Three spinless fermions on a ring with a barrier

Three spinless fermions (ħ = m = 1) move in the continuum on a ring of circumference 4, with −2 ≤ x ≤ 2, in the potential v(x) = 0.2χ[−0.25, 0.25], where χ is 1 on its interval and 0 elsewhere. They have the Rydberg-dressed repulsion w(r) = 0.5/[1 + r⁶] along the chord r = (4/π)|sin(πΔx/4)|. E is the lowest level without flux. What does a flux Φ of half a quantum do?

Bounds, including those on w and one-particle levels, are rounded outwards (lower ones down, upper ones up). Tabulated gaps come from the printed numbers.

The lowest one-particle levels are:
Φ | orbital | free wavenumber | energy to first order in v | certified at least
0 | 1 | 0 | 0 + 0.025 | 0.023
0 | 2, 3 | ±(1/2)π | 1.234 + 0.025 ± 0.023 | 1.236, 1.281
0 | 4, 5 | ±π | 4.935 + 0.025 ± 0.016 | 4.943, 4.976
½ | 1, 2 | ±(1/4)π | 0.308 + 0.025 ± 0.024 | 0.309, 0.356
½ | 3, 4 | ±(3/4)π | 2.776 + 0.025 ± 0.020 | 2.781, 2.820
Dropping w gives E ≥ 0.023 + 1.236 + 1.281 = 2.540, and w ≥ w(4/π) ≥ 0.095 for each of three pairs raises that to 2.825.

A preliminary trial state gives E ≤ 3.27. Bazley's inequality w ≥ P[P(w + c)⁻¹P]⁻¹P − c holds for any projection P and shift c > 0. If P keeps the orbital products with energy under the cutoff 3.27 + 3c, all others stay at or above 3.27, and a finite matrix gives the bound. Projected singly, the pairs in the orbitals (1,2,3), even or odd under exchange, would trade means for harmonic means:
pair | number | ⟨w⟩ | 1/⟨1/(w + 0.7)⟩ − 0.7
(1,2) odd | 1 | 0.314 − 0.115 ≈ 0.199 | 0.185
(1,3) odd | 1 | 0.314 − 0.113 ≈ 0.201 | 0.186
(2,3) odd | 1 | 0.318 + 0.004 ≈ 0.322 | 0.305
First order is about 2.540 + 0.199 + 0.201 + 0.322 ≈ 3.262. The cutoff 5.37 keeps one state and gives 3.216. The best trial state's main configurations in the first eight orbitals have these uncertified weights.
orbitals | energy | in that matrix's lowest state | in the best trial state
(1,2,3) | 0.023 + 1.236 + 1.281 = 2.540 | 1.0000 | 0.9997
(1,4,5) | 0.023 + 4.943 + 4.976 = 9.942 | left out | 0.0003
all others | – | under 0.0005 | under 0.0005

Rayleigh–Ritz gives upper bounds, and gaps are relative to w's effect, 0.721.
c | cutoff | states | lower | upper | gap | time
0.7 | 5.37 | 1 | 3.216 | 3.263 | 6.5% | 20 ms
1 | 6.27 | 4 | 3.227 | 3.263 | 5.0% | 20 ms
3 | 12.27 | 10 | 3.26049 | 3.26076 | 0.037% | 20 ms
7 | 24.27 | 39 | 3.260646 | 3.260742 | 0.013% | 30 ms
15 | 48.27 | 128 | 3.2607178 | 3.2607212 | 0.00047% | 40 ms
At the fixed cutoff 24.27, c = 0.35 gives 3.259726, c = 3.5 gives 3.260560, c = 7 gives 3.260646 and c = 7.7 gives only the omitted states' 24.27 − 3 × 7.7 = 1.17. Altogether 3.2607178 ≤ E ≤ 3.2607212. Even without w, the enclosures of the orbital energies would leave a gap of 1.2×10⁻⁶.

The same method encloses the other state.
state | bound without w | main orbitals and weight | lower | upper | minus E
lowest level at Φ = ½ | 3.446 | (1,2,3), over 99% | 4.1655402 | 4.1655435 | [0.9048190, 0.9048257]
The flux raises the ground state by between 0.9048190 and 0.9048257.

Other repulsions give:
w | ground state at Φ = 0 | at Φ = ½ | shift
0.05/[1 + r⁶] | [2.61345, 2.61346] | [3.51884, 3.51885] | [0.90538, 0.90540]
0.125/[1 + r⁶] | [2.72157, 2.72158] | [3.62687, 3.62688] | [0.90529, 0.90531]
0.25/[1 + r⁶] | [2.90155, 2.90156] | [3.80669, 3.80670] | [0.90513, 0.90515]
0.75/[1 + r⁶] | [3.61884, 3.61885] | [4.52335, 4.52337] | [0.90450, 0.90453]